A quadrilateral in the magnetic field B = 1.5

The vertices are (5, 0), (7, 2), (3, 4) and (0, 1). Bound the lowest eigenvalue λ₁ of the continuum (−i∇ − A)², with curl A = B and hard walls.

Bounds, including that on |A|, are rounded outwards (lower ones down, upper ones up). Percentages come from the printed bounds.

The flux is 1.5×15/2π = 3.58 quanta. Take A = B(−0.1x − 0.7y + 1.7, 0.3x + 0.1y − 1.1).

corner | A/B | squared
(5, 0) | (1.2, 0.4) | 1.6
(7, 2) | (−0.4, 1.2) | 1.6
(3, 4) | (−1.4, 0.2) | 2
(0, 1) | (1, −1) | 2

So |A| ≤ 1.42B, and by the triangle inequality no √λₙ moves faster than 1.42 per unit of B. If the bound so carried for level n exceeds Ritz value n − 1, Lehmann–Goerisch restores tight lower bounds below n. Each step thus spends at least one level. At B = 0, where Lehmann–Goerisch starts the chain from Liu's bound on a higher level, 1.4842 ≤ λ₁ ≤ 1.4843. Each row carries one bound to the next field, checks it against the Ritz value below it, and encloses λ₁ there.

at the old B | new B | carried bound | Ritz | λ₁
λ₂₆ ≥ 26.63 | 0.02 | (√26.63 − 0.0284)² ≥ 26.33 | λ₂₅ ≤ 25.62 | 1.484 to 1.485
λ₂₄ ≥ 25.12 | 0.07 | (√25.12 − 0.071)² ≥ 24.41 | λ₂₃ ≤ 23.86 | 1.485 to 1.486
λ₂₃ ≥ 23.65 | 0.08 | (√23.65 − 0.0142)² ≥ 23.51 | λ₂₂ ≤ 23.10 | 1.485 to 1.486
λ₂₂ ≥ 22.80 | 0.1 | (√22.80 − 0.0284)² ≥ 22.52 | λ₂₁ ≤ 21.98 | 1.486 to 1.487
λ₂₁ ≥ 21.80 | 0.13 | (√21.80 − 0.0426)² ≥ 21.40 | λ₂₀ ≤ 21.05 | 1.487 to 1.488
λ₁₉ ≥ 20.58 | 0.2 | (√20.58 − 0.0994)² ≥ 19.68 | λ₁₈ ≤ 19.53 | 1.492 to 1.493
λ₁₈ ≥ 19.33 | 0.27 | (√19.33 − 0.0994)² ≥ 18.46 | λ₁₇ ≤ 18.31 | 1.499 to 1.500
λ₁₇ ≥ 18.15 | 0.35 | (√18.15 − 0.1136)² ≥ 17.19 | λ₁₆ ≤ 17.07 | 1.510 to 1.511
λ₁₆ ≥ 16.92 | 0.41 | (√16.92 − 0.0852)² ≥ 16.22 | λ₁₅ ≤ 16.05 | 1.519 to 1.520
λ₁₄ ≥ 15.84 | 0.52 | (√15.84 − 0.1562)² ≥ 14.62 | λ₁₃ ≤ 14.54 | 1.541 to 1.542
λ₁₃ ≥ 14.43 | 0.61 | (√14.43 − 0.1278)² ≥ 13.47 | λ₁₂ ≤ 13.38 | 1.562 to 1.563
λ₁₂ ≥ 13.33 | 0.68 | (√13.33 − 0.0994)² ≥ 12.61 | λ₁₁ ≤ 12.54 | 1.581 to 1.582
λ₁₁ ≥ 12.46 | 0.78 | (√12.46 − 0.142)² ≥ 11.47 | λ₁₀ ≤ 11.42 | 1.611 to 1.612
λ₁₀ ≥ 11.35 | 0.88 | (√11.35 − 0.142)² ≥ 10.41 | λ₉ ≤ 10.35 | 1.646 to 1.647
λ₉ ≥ 10.32 | 0.95 | (√10.32 − 0.0994)² ≥ 9.691 | λ₈ ≤ 9.606 | 1.672 to 1.673
λ₈ ≥ 9.585 | 1.06 | (√9.585 − 0.1562)² ≥ 8.642 | λ₇ ≤ 8.545 | 1.717 to 1.718
λ₇ ≥ 8.531 | 1.21 | (√8.531 − 0.213)² ≥ 7.332 | λ₆ ≤ 7.244 | 1.785 to 1.786
λ₆ ≥ 7.234 | 1.34 | (√7.234 − 0.1846)² ≥ 6.275 | λ₅ ≤ 6.236 | 1.851 to 1.852
λ₅ ≥ 6.227 | 1.44 | (√6.227 − 0.142)² ≥ 5.538 | λ₄ ≤ 5.468 | 1.905 to 1.906
λ₄ ≥ 5.462 | 1.5 | (√5.462 − 0.0852)² ≥ 5.071 | λ₃ ≤ 4.018 | 1.93980 to 1.93982

After 20 steps with 561 quintic functions (6.2 s), 1.93980 ≤ λ₁ ≤ 1.93982, a width of 0.0044% of the magnetic shift, which is about 1.93982 − 1.4842 = 0.45562. Also 2.778 ≤ λ₂ ≤ 2.779 and 4.017 ≤ λ₃ ≤ 4.018. The Landau bound λ₁ ≥ B reaches 77% of λ₁, and the diamagnetic bound, which is the field-free 1.4842, reaches 77%. Uncertified, the field-free state has the position covariance C ≈ [0.679, −0.058; −0.058, 0.331], so its shift B² det C/tr C ≈ 0.493 in the best linear gauge is 1.08 times the true one.